Weighted clusters for the spin-1/2 ring-exchange model on the square-hexagon-dodecagon lattice with the short diagonals of its hexagons, J = (1, 1, 1, 1), K = 1

Spins 1/2 sit on the infinite square-hexagon-dodecagon lattice with the short diagonals of its hexagons. Its 2D cell has twelve sites (A1 to A12), and A12(0,1) is A12 shifted by (0,1) cells. Each cell's 30 bonds form four symmetry classes:
class 1, J₁ = 1: A1–A7, A2–A5, A3–A4, A6–A11, A8–A12, A9–A10 (making dimers)
class 2, J₂ = 1: A1–A12(0,1), A2–A6, A3–A9(1,0), A4–A10(1,0), A5–A11, A7–A8(0,1) (making dimers)
class 3, J₃ = 1: A1–A2, A3–A7, A4–A5, A6–A9, A8–A11, A10–A12 (making dimers)
class 4, J₄ = 1: A1–A3, A1–A5, A2–A4, A2–A7, A3–A5, A4–A7, A6–A8, A6–A10, A8–A10, A9–A11, A9–A12, A11–A12 (short diagonals, making triangles)
H = Σ J Sᵢ·Sⱼ + K Σ R counts each bond once, with K = 1 and ħ = 1. Each cell has a term R on the rings A1–A7–A8(0,1)–A12(0,1), A2–A5–A11–A6 and A3–A4–A10(1,0)–A9(1,0). It is the cyclic permutation of the four spins plus its inverse. Bound the ground-state energy per site, e.

Bounds are rounded outwards (lower ones down, upper ones up). Unless stated otherwise, gaps and percentages come from the printed numbers.

Let c₁, c₂, c₃, c₄ be the means of ⟨S·S⟩ over each class and r that of ⟨R⟩ over the rings. Then e = 0.5 c₁ + 0.5 c₂ + 0.5 c₃ + c₄ + 0.25 r. One bond has S·S = −3/4, 1/4 at total spin 0, 1, with levels −0.75, 0.25. R lies between −2 and 2. Term by term, e ≥ −(5/2) × 0.75 − (1/4) × 2 = −2.3750.

Any state bounds e from above. These repeat a unit along the given cell vectors, perhaps with commuting or disjoint gates on top, so that interval arithmetic can evaluate them on the infinite lattice.
optimized unit | repeated by | e ≤
twelve unentangled spins | (1,0) (0,1) | −0.3636
one 12-site cluster | (1,0) (0,1) | −0.6859
one 12-site cluster joined by two 4-site gates | (1,0) (0,1) | −0.8348

For Anderson's cluster bound, spread one cell's total couplings, 6 for c₁, 6 for c₂, 6 for c₃, 12 for c₄ and 3 for r, over the matching terms in a cluster, to make an operator W. Averaged over its symmetry copies, ⟨W⟩ = 12e in the ground state, so e ≥ λ/12 for its lowest eigenvalue λ. The weights can be tuned, and other terms added with weights that cancel over equivalent places, since neither changes that average. These are six of 46 clusters tried with tuned weights, each the best trade-off of bound and simplicity in its size range, except V, picked as a weaker contrast:
I, A1 with its five neighbours and one further site: A1, A7, A2, A3, A5, A12(0,1), A8(0,1)
II, A1 with its five neighbours and three further sites: A1, A7, A2, A3, A5, A4, A12(0,1), A8(0,1), A10(0,1)
III, A1 with its five neighbours and five further sites: A1, A7, A2, A3, A5, A4, A12(0,1), A8(0,1), A10(0,1), A6, A11
IV, a class-4 triangle with its six neighbours and three further sites: A1, A3, A5, A2, A4, A7, A11, A9(1,0), A12(0,1), A6, A8(0,1), A10(1,0)
V, a square with its eight neighbours: A1, A7, A8(0,1), A12(0,1), A2, A3, A10(0,1), A11(0,1), A4, A5, A6(0,1), A9(0,1)
VI, a square with its six neighbours and four further sites: A1, A2, A4, A3, A5, A7, A9(1,0), A10(1,0), A6, A12(0,1), A11, A8(0,1), A8, A11(0,1)

The table has certified lower bounds on e, with the number of free weights in brackets. The gap is from a row's best bound to the best trial state's energy, relative to 0.8973, that state's depth below the infinite-temperature energy 0.0625.
cluster | sites | bonds by class | equal weights | tuned weights | added pair terms | added four-site terms | gap | seconds
I | 7 | 3+2+2+4 | −1.1091 | −0.9708 (7) | −0.9479 (11) | −0.9354 (32) | 11% | 0.1
II | 9 | 4+2+4+7 | −1.0131 | −0.9449 (13) | −0.9273 (22) | −0.9060 (157) | 7.9% | 4
III | 11 | 5+4+4+7 | −0.9712 | −0.9124 (17) | −0.9037 (37) | not run | 7.7% | 0.7
IV | 12 | 6+6+3+6 | −0.9908 | −0.8970 (1) | none free | none free | 6.9% | 0.4
V | 12 | 6+2+6+12 | −0.9812 | −0.9197 (4) | −0.9087 (5) | −0.8964 (20) | 6.9% | 0.7
VI | 14 | 6+6+5+8 | −0.9549 | −0.8941 (11) | −0.8915 (28) | not run | 6.3% | 4
On VI, tuned weights close 51% of the gap from −0.9549 and added pair terms 2.2%.

Number the sites of VI from 1 to 14. Each row's terms share its weight evenly.
for | terms | equal weight | mean in a ground state of that W | tuned weight
c₁ | 1–6, 2–5 | 2 | −0.327 | 3.7
c₁ | 3–4 | 1 | −0.070 | 1.8
c₁ | 7–8 | 1 | −0.432 | 0.1
c₁ | 9–11, 10–12 | 2 | −0.150 | 0.4
c₂ | 1–10, 2–9 | 2 | −0.305 | 2.1
c₂ | 3–8, 4–7 | 2 | −0.228 | 1.8
c₂ | 5–11, 6–12 | 2 | −0.175 | 2.1
c₃ | 1–2 | 1.2 | −0.012 | 2
c₃ | 3–5, 4–6 | 2.4 | −0.135 | 3.8
c₃ | 11–13, 12–14 | 2.4 | −0.346 | 0.2
c₄ | 1–4, 2–3 | 3 | −0.122 | 3.8
c₄ | 1–5, 2–6 | 3 | −0.040 | 4
c₄ | 3–6, 4–5 | 3 | −0.183 | 3.8
c₄ | 9–13, 10–14 | 3 | −0.251 | 0.4
r | 1–6–12–10, 2–5–11–9 | 2 | −1.891 | 2
r | 4–3–8–7 | 1 | −1.848 | 1
Equal weights let c₄ be −0.251 on 9–13 but −0.040 on the equivalent 1–5. Tuning gives these two terms the weights 0.20 and 2.0, and both means become −0.113 in a mixture of the tuned W's lowest states. For total Sᶻ = 0, 1, 2, 3, 4, W's lowest levels are −10.7312, −10.7283, −10.5604, −10.0470, −9.6165, and no other sector goes below the least of them. With these rounded weights, interval Cholesky factorization proves W ≥ −10.7313, so e ≥ −0.8943. The table's −0.8941 comes from a separate certificate, with the weights tuned to seven decimals.

That optimum still tells apart operators that the lattice makes equivalent. Added terms equalize the sets (a) and (b) in turn, each the best of up to four tried, using six of the 17 further free weights.
set | added terms | mean just before its turn | weight
(a) | S·S on 1–9, 2–10 | −0.031 | 0.21
(a) | S·S on 3–11, 4–12 | −0.035 | 0.33
(a) | S·S on 5–8, 6–7 | −0.029 | 0.25
(a) | S·S on 5–13, 6–14 | −0.071 | −0.79
(b) | S·S on 1–11, 2–12 | −0.112 | 0.32
(b) | S·S on 1–14, 2–13 | −0.097 | 0.33
(b) | S·S on 3–9, 4–10 | −0.123 | −0.35
(b) | S·S on 5–7, 6–8 | −0.117 | −0.3
The 16 earlier weights are now 3.47, 1.79, 0.28, 0.46, 2.14, 2.03, 1.83, 2.05, 3.66, 0.29, 3.84, 3.93, 3.7, 0.53, 2.1, 0.9. With this rounding, W ≥ −10.7092, so e ≥ −0.8925, a gain of 0.0018. With unrounded weights, the two steps bring 75% and 25% of the gain. The table's −0.8915 comes from a separate certificate, with all 28 free weights tuned to seven decimals.

The best lower bound is the table's entry for VI with added pair terms, whose certificate isn't printed. So −0.8915 ≤ e ≤ −0.8348, which is 0.4712 to 0.5279 below the unentangled state's −0.3636. Diagonalizing 12 sites with periods (1,0) (0,1) gives an uncertified −0.8833.
uncertified mean | optimum of cluster VI | best trial state | difference × coefficient in e
c₁ | −0.2439 | −0.2487 | −0.0024
c₂ | −0.2415 | −0.2390 | 0.0013
c₃ | −0.1524 | −0.1097 | 0.0214
c₄ | −0.1158 | −0.0669 | 0.0489
r | −1.8272 | −1.8771 | −0.0125
The last column adds up to 0.0567, which is cluster VI's gap.

Retuning cluster IV, without added terms, at other values of K gives these bounds, beside some of its uncertified means:
K | e ≥ | r
0.25 | −0.5979 | −1.03
0.5 | −0.6823 | −1.55
0.75 | −0.7856 | −1.73
1.25 | −1.0127 | −1.88
1.5 | −1.1311 | −1.91
2 | −1.3724 | −1.95
Used as a trial state at another K, the original ground state has energy e + (0.25 r)(K − 1), which can't be below that row's bound. Since e ≤ −0.8348, K = 0.25 gives r ≤ (−0.5979 + 0.8348)/(−0.1875) ≤ −1.263.